13 repelling beads joined by 24 springs

Classical beads a to m move in a plane. Each of the springs ab, ah, al, am, bc, bf, bj, cd, cg, ck, de, di, ef, el, em, fg, fj, gh, gk, hi, ij, im, jk, kl has the energy r²/2, and each of the 78 pairs of beads adds −ln r, r being their distance. Springs can cross. Enclose the lowest energy E₀.

Bounds are rounded outwards (lower ones down, upper ones up), the best c down, and energies in other dimensions up. Unless stated otherwise, gaps come from the printed bounds.

For any w > 0, −ln r ≥ m(w) − wr²/2 with m = (1 + ln w)/2, and equality at w = 1/r². Giving each pair a weight w leaves Σ m(w) plus a quadratic form in the positions, with the matrix Ω = L − L(w), where L is the springs' graph Laplacian and L(w) that of the weights. So Ω ⪰ 0 proves E₀ ≥ Σ m(w).

Equal weights. The degrees are 4, 4, 4, 3, 4, 4, 4, 3, 4, 4, 4, 3, 3, and det(λ − L) = λ(λ⁴ − 14λ³ + 67λ² − 132λ + 91)(λ⁴ − 17λ³ + 103λ² − 261λ + 232)². Its lowest nonzero root, 1.6685, must cover the eigenvalue 13w of L(w), so w = 0.1283 (rounded down) and E₀ ≥ −41.09.

Paths. There are 24, 48, 6 pairs at graph distances D = 1, 2, 3. Try w = c/D². By Cauchy–Schwarz a pair's r² is at most D times the sum of r² along a shortest path, so it loads each spring there by c/D, shared equally among such paths. The loads, divided by c, are
ab ef ij: 1 + 6/2 + (8/15)/3 = 4.1778
cd gh kl: 1 + 5/2 + (13/15)/3 = 3.7889
ah al de di el hi: 1 + 4/2 + (17/15)/3 = 3.3778
bc fg jk: 1 + 4/2 + (8/15)/3 = 3.1778
am em im: 1 + 3/2 + (9/5)/3 = 3.1
bf bj cg ck fj gk: 1 + 3/2 = 2.5
Loads up to 1 keep Ω ⪰ 0, so c ≈ 0.2394. The unrounded c gives m ≈ −0.2149, −0.9080, −1.3135 and E₀ ≥ −56.63. Testing Ω directly allows c = 0.3958, for −37.01.

Free weights. E is convex in the Gram matrix of the beads, so its minimum in 12 dimensions is easy to find, and its unrounded distances give the best w, here rounded down.
pairs | D | r | w | m | r in 2D
ab ef ij | 1 | 2.227 | 0.201 | −0.3022 | 1.96–2.49
ah al de di el hi | 1 | 1.786 | 0.313 | −0.0808 | 1.03–2.51
am em im | 1 | 1.733 | 0.333 | −0.0498 | 1.56–1.86
bc fg jk | 1 | 1.873 | 0.284 | −0.1294 | 1.48–2.20
bf bj fj | 1 | 1.240 | 0.649 | 0.2838 | 0.78–1.13
cd gh kl | 1 | 2.155 | 0.215 | −0.2686 | 2.05–2.77
cg ck gk | 1 | 1.401 | 0.509 | 0.1623 | 0.88–1.75
ac eg ik | 2 | 3.140 | 0.101 | −0.6463 | 3.09–3.97
ae ai ei | 2 | 2.124 | 0.221 | −0.2548 | 0.95–2.59
af aj be bi ej fi | 2 | 2.605 | 0.147 | −0.4587 | 1.37–3.42
ag ak ce ci ek gi | 2 | 2.814 | 0.126 | −0.5357 | 3.01–3.87
bd fh jl | 2 | 2.835 | 0.124 | −0.5437 | 2.39–2.75
bg bk cf cj fk gj | 2 | 1.917 | 0.272 | −0.1510 | 1.01–2.13
bh bl df dj fl hj | 2 | 2.575 | 0.15 | −0.4486 | 1.49–3.23
bm fm jm | 2 | 3.237 | 0.0954 | −0.6748 | 3.01–3.79
ch cl dg dk gl hk | 2 | 2.890 | 0.119 | −0.5643 | 2.29–3.69
dh dl hl | 2 | 2.988 | 0.112 | −0.5946 | 1.35–4.03
dm hm lm | 2 | 2.596 | 0.148 | −0.4553 | 2.07–3.09
ad eh il | 3 | 3.015 | 0.109 | −0.6082 | 1.16–3.61
cm gm km | 3 | 3.834 | 0.068 | −0.8441 | 4.35–4.66
Ω has the diagonal 1.642, 0.86, 1.28, 1.016, 1.642, 0.86, 1.28, 1.016, 1.642, 0.86, 1.28, 1.016, 1.067, and exact elimination finds only the positive pivots 1.64, 0.471, 0.329, 0.05, 0.788, 0.337, 0.04, 0.02, 0.166, 0.02, 0.01, 0.007. So E₀ ≥ −28.22. Weights of 14 digits (0.01 s) give −28.11, and with the best of 150 descents in 2D,
−28.11 ≤ E₀ ≤ −22.34.

Relative to the spring energy, which the virial theorem fixes at 39, the gap is 48% with equal weights, 88% with paths, 38% with the best c and 15% with free weights. The relaxed optimum spans 6 dimensions (numerically), with Σx² = 17.0, 7.36, 7.36, 4.17, 1.11, 1.11 along its principal axes. The trial has Σx² = 25.2, 15.3. Of the gap, from unrounded values, 2.8% is the quadratic form Ω, and the tangents lose 97.2%, led by the rows of bh (13.1%), ad (10.1%) and bg (9.3%). The best energies found in 1D (−4.91) and in 3D (−26.49) obey the same bound.